Do the charges −1, −1.05 and 0.95 bind at masses 1, 0.8 and ∞?

In the 3D continuum (ħ = 1), three particles with masses 1, 0.8 and ∞ and charges −1, −1.05 and 0.95 have
H = p₁²/2 + 5p₂²/8 + 1.05/r₁₂ − 0.95/r₁₃ − 0.9975/r₂₃.
E is the bottom of the spectrum, with particle 3 fixed.

Final and intermediate bounds are rounded outwards (lower ones down, upper ones up), with their coefficients rounded in the safe direction. The percentage comes from the printed numbers.

1. The threshold. The atom 13 has reduced mass 1 and energy −0.45125 and the atom 23 has reduced mass 0.8 and energy −0.3980025, so binding means E < −0.45125. Far away, particle 2 feels 0.0525/r, so any binding has to come from short distances.

2. One exponential. Any state's mean energy bounds E from above. Put r₁₂ = x + y, r₁₃ = x + z, r₂₃ = y + z, with volume r₁₂r₁₃r₂₃ dx dy dz. For the weight exp(−αx − βy − γz), let Π = αβγ. In units of 1/Π³, the overlap (the integral of 1) is 2(α + β + γ)(αβ + αγ + βγ) − 4Π, and the integral of 1/r₁₂ is 2α²β² + (α + β + γ)Π. By parts, ψ = e^(−F) has ⟨p²⟩ = ⟨∇²F⟩/2. Between two exponentials with exponents a, b and a′, b′ at a particle, its p² gives (a + b)(a′ + b′) − (ab′ + a′b)(1 − cos θ), with θ the angle there, and the integral of 1 − cos θ₁ is 4α²(β + γ). Take ψ = exp(−13r₁₃/2 − r₂₃/2).
ψ² has (α, β, γ) = (13, 1, 14), Π = 182 and overlap 2·28·209 − 4·182 = 10976. 1/r₁₂ gives 2·13² + 5096 = 5434, 1/r₁₃ gives 2·182² + 5096 = 71344 and 1/r₂₃ gives 2·14² + 5096 = 5488.
Then p₁² gives (13/2)·71344 = 463736 and p₂² gives (1/2)·5488 = 2744. The kinetic energy is (1/2)·463736 + (5/8)·2744 = 233583 and the net attraction is −1.05·5434 + 0.95·71344 + 0.9975·5488 = 67545.38.
Multiplying the exponents by λ gives ⟨H⟩ ≤ 21.2813λ² − 6.15391λ. At λ ≈ 0.1446, E ≤ −6.15391²/(4·21.2813) ≤ −0.44488. That is 1.4% above −0.45125.

3. Two exponentials. Take ψ = φ + χ/2, with φ = exp(−14r₁₃ − r₂₃) and χ = exp(−4r₁₃ − 12r₂₃).
φ² has (α, β, γ) = (28, 2, 30), Π = 1680 and overlap 2·60·956 − 4·1680 = 108000. 1/r₁₂ gives 2·56² + 100800 = 107072, 1/r₁₃ gives 2·840² + 100800 = 1512000 and 1/r₂₃ gives 2·60² + 100800 = 108000.
Then p₁² gives 14·1512000 = 21168000 and p₂² gives 108000. The kinetic energy is (1/2)·21168000 + (5/8)·108000 = 10651500 and the net attraction is −1.05·107072 + 0.95·1512000 + 0.9975·108000 = 1431704.4.
φχ has (α, β, γ) = (18, 13, 31), Π = 7254 and overlap 2·62·1195 − 4·7254 = 119164. 1/r₁₂ gives 2·234² + 449748 = 559260, 1/r₁₃ gives 2·558² + 449748 = 1072476 and 1/r₂₃ gives 2·403² + 449748 = 774566. The three 1 − cos θ give 57024, 33124 and 119164.
Then p₁² gives 56·119164 = 6673184 and p₂² gives 12·119164 = 1429968. The kinetic energy is (1/2)·6673184 + (5/8)·1429968 = 4230322 and the net attraction is −1.05·559260 + 0.95·1072476 + 0.9975·774566 = 1204258.785.
χ² has (α, β, γ) = (8, 24, 32), Π = 6144 and overlap 2·64·1216 − 4·6144 = 131072. 1/r₁₂ gives 2·192² + 393216 = 466944, 1/r₁₃ gives 2·256² + 393216 = 524288 and 1/r₂₃ gives 2·768² + 393216 = 1572864.
Then p₁² gives 4·524288 = 2097152 and p₂² gives 12·1572864 = 18874368. The kinetic energy is (1/2)·2097152 + (5/8)·18874368 = 12845056 and the net attraction is −1.05·466944 + 0.95·524288 + 0.9975·1572864 = 1576714.24.
Relative to φ², the other two have the weights (280/1209)³ ≈ 0.01242210 and (1/4)·(35/128)³ ≈ 0.005111098. The sums are about 110150.2 for the norm, 10769700 for the kinetic energy and 1454723 for the attraction.
Multiplying the exponents by λ gives ⟨H⟩ ≤ 97.7729λ² − 13.2067λ. At λ ≈ 0.06754, E ≤ −13.2067²/(4·97.7729) ≤ −0.44597.

4. Bazley's lower bound. Without 1.05/r₁₂ the ground state is exp(−0.95r₁₃ − 0.798r₂₃), at −0.45125 − 0.3980025 = −0.8492525, and the next level is 0.298501875 higher. The bare ground state has ⟨r₁₂⟩ = 3/1.9 + 3/1.596 − (3·0.95² + 7·0.95·0.798 + 3·0.798²)/(2·1.748³) ≤ 2.530, so by Cauchy–Schwarz 1.05/r₁₂ is at least 1.05/2.530 times its projector. That lifts this one state and leaves the next level where it is.
E ≥ −0.8492525 + min(1.05/2.530, 0.298501875) ≥ −0.55076.

Result: −0.55076 ≤ E ≤ −0.45125, the threshold itself. The trial states reach only −0.44597, so they fail to prove binding. Their failure doesn't prove its absence.